Rydberg blockade on a 17-site patch of the Lieb lattice, at detuning Δ = 1

17 atoms sit on a square grid of spacing 1 (dots are empty):
  .  .  1  2  .  .  .
  .  .  3  .  4  .  5
  6  7  8  9 10 11 12
 13  . 14  . 15  .  .
  .  .  . 16 17  .  .
A radius of 1.6 blockades 30 pairs. No such pair may be doubly excited. In units of half the Rabi frequency, H = −Σ σˣᵢ − Δk on the allowed configurations, where k counts excited atoms and Δ = 1. Bound the lowest energy E₀.

Bounds, including those on Hψ/ψ, ⟨k⟩ and the cliques' levels, are rounded outwards (lower ones down, upper ones up). Widths come from the printed bounds.

Keeping the blockade only inside the cliques {1,2,3}, {4,10}, {5,11,12}, {6,7,13}, {8,9,14}, {15,16,17} enlarges the space, which can only lower the energy. Each clique is then a superatom whose drive grows as √size, with lowest level −(1 + √(1 + 4×3))/2 > −2.303 and −(1 + √(1 + 4×2))/2 = −2, so E₀ ≥ −5×2.303 − 2 = −13.515.

Off-diagonal elements are ≤ 0, so E₀ ≥ min Hψ/ψ for any ψ > 0 (Barta). The N(k) configurations with k excitations leave at most F(k) atoms free to be excited. Take ψ = 0.8ᵏ. Then Hψ/ψ (last column) is lowest for an excited set that leaves the most free:
k | N | such a set | its free atoms | F | −k/0.8 − k − 0.8F ≥
0 | 1 | {} | {1…17} | 17 | −13.6
1 | 17 | {1} | {4…17} | 14 | −13.45
2 | 106 | {1,5} | {4,6…10,13…17} | 11 | −13.3
3 | 309 | {1,4,5} | {6,7,8,13…17} | 8 | −13.15
4 | 440 | {1,4,5,6} | {8,14,15,16,17} | 5 | −13
5 | 280 | {1,4,5,6,8} | {15,16,17} | 3 | −13.65
6 | 56 | {1,4,5,6,8,15} | {} | 0 | −13.5
So this ψ gives E₀ ≥ −13.65. From above, ψ = 0.85ᵏ weights the rows by N×0.7225ᵏ ≈ 1, 12.3, 55.3, 117, 120, 55.1, 7.97. The unrounded weights give ⟨k⟩ ≥ 3.464, so E₀ ≤ −(1 + 2/0.85)⟨k⟩ ≤ −11.61.

Now let ψ be any function of k. Barta gives E₀ ≥ −13.27 if every ratio r(k) = ψ(k+1)/ψ(k) has F(k)r(k) ≤ 13.27 − k − k/r(k−1). Rounding each down:
  r(0) = 13.27/17 → 0.78
  r(1) = (13.27 − 1 − 1/0.78)/14 → 0.784
  r(2) = (13.27 − 2 − 2/0.784)/11 → 0.792
  r(3) = (13.27 − 3 − 3/0.792)/8 → 0.81
  r(4) = (13.27 − 4 − 4/0.81)/5 → 0.866
  r(5) = (13.27 − 5 − 5/0.866)/3 → 0.832
and finally 13.27 − 6 − 6/0.832 ≈ 0.058 ≥ 0. This is a tridiagonal eigenproblem with squared off-diagonals (k+1)F(k) = 17, 28, 33, 32, 25, 18. Rayleigh's upper bound replaces F(k) by its mean (k+1)N(k+1)/N(k), giving 17, 2²×106/17 ≈ 24.9, 3²×309/106 ≈ 26.2, 4²×440/309 ≈ 22.8, 5²×280/440 ≈ 15.9, 6²×56/280 ≈ 7.20.

Or each excited atom brings its own factor:
atoms | neighbours | factor | true occupation ≈
1, 17 | 1: {2,3} | 0.77 | 0.42
5, 6, 12, 13 | 5: {11,12} | 0.87 | 0.32
2, 16 | 2: {1,3,4} | 0.77 | 0.12
4, 14 | 4: {2,9,10,11} | 0.87 | 0.28
8, 10 | 8: {3,7,9,14} | 0.87 | 0.29
3, 15 | 3: {1,2,7,8,9} | 0.77 | 0.09
7, 11 | 7: {3,6,8,13,14} | 0.54 | 0.02
9 | 9: {3,4,8,10,14,15} | 0.54 | 0.02
Of the 1209 configurations, none is worse than the first of these three:
  {1,4,5,6,8} excited, {15,16,17} free: −5 − 1/0.77 − 4/0.87 − 3×0.77 ≥ −13.207
  none excited, all free: −6×0.77 − 8×0.87 − 3×0.54 ≥ −13.200
  {3,4,5,6,14,15} excited, none free: −6 − 2/0.77 − 4/0.87 ≥ −13.196
So E₀ ≥ −13.207, against −13.65 with one factor.

Barta's and Rayleigh's bounds, each optimized separately, with parameters counted after symmetry and widths relative to the 6.0547 that driving provably gains below −6:
  ψ(k), from the two tridiagonal eigenvalues (6 parameters): [−13.2632, −11.6470], 27%
  a factor per excited atom (8 parameters): [−13.1926, −12.0040], 20%
  × a function of k (13 parameters): [−12.8890, −12.0095], 15%
  × a factor per free atom (19 parameters, 0.1 s): [−12.2833, −12.0495], 3.9%
  × pair factors at distance 2 in the blockade graph (37 parameters, 0.2 s): [−12.1973, −12.0510], 2.4%
  eigenvector (all 1209 configurations): [−12.0548, −12.0547]

Elsewhere ψ(k) gives [−3.66, −3.47] at Δ = −4, [−9.87, −8.68] at Δ = 0, [−17.54, −15.63] at Δ = 2 and [−120.89, −120.36] at Δ = 20. For large Δ the ends approach −6Δ − 18/Δ and −6Δ − 7.20/Δ.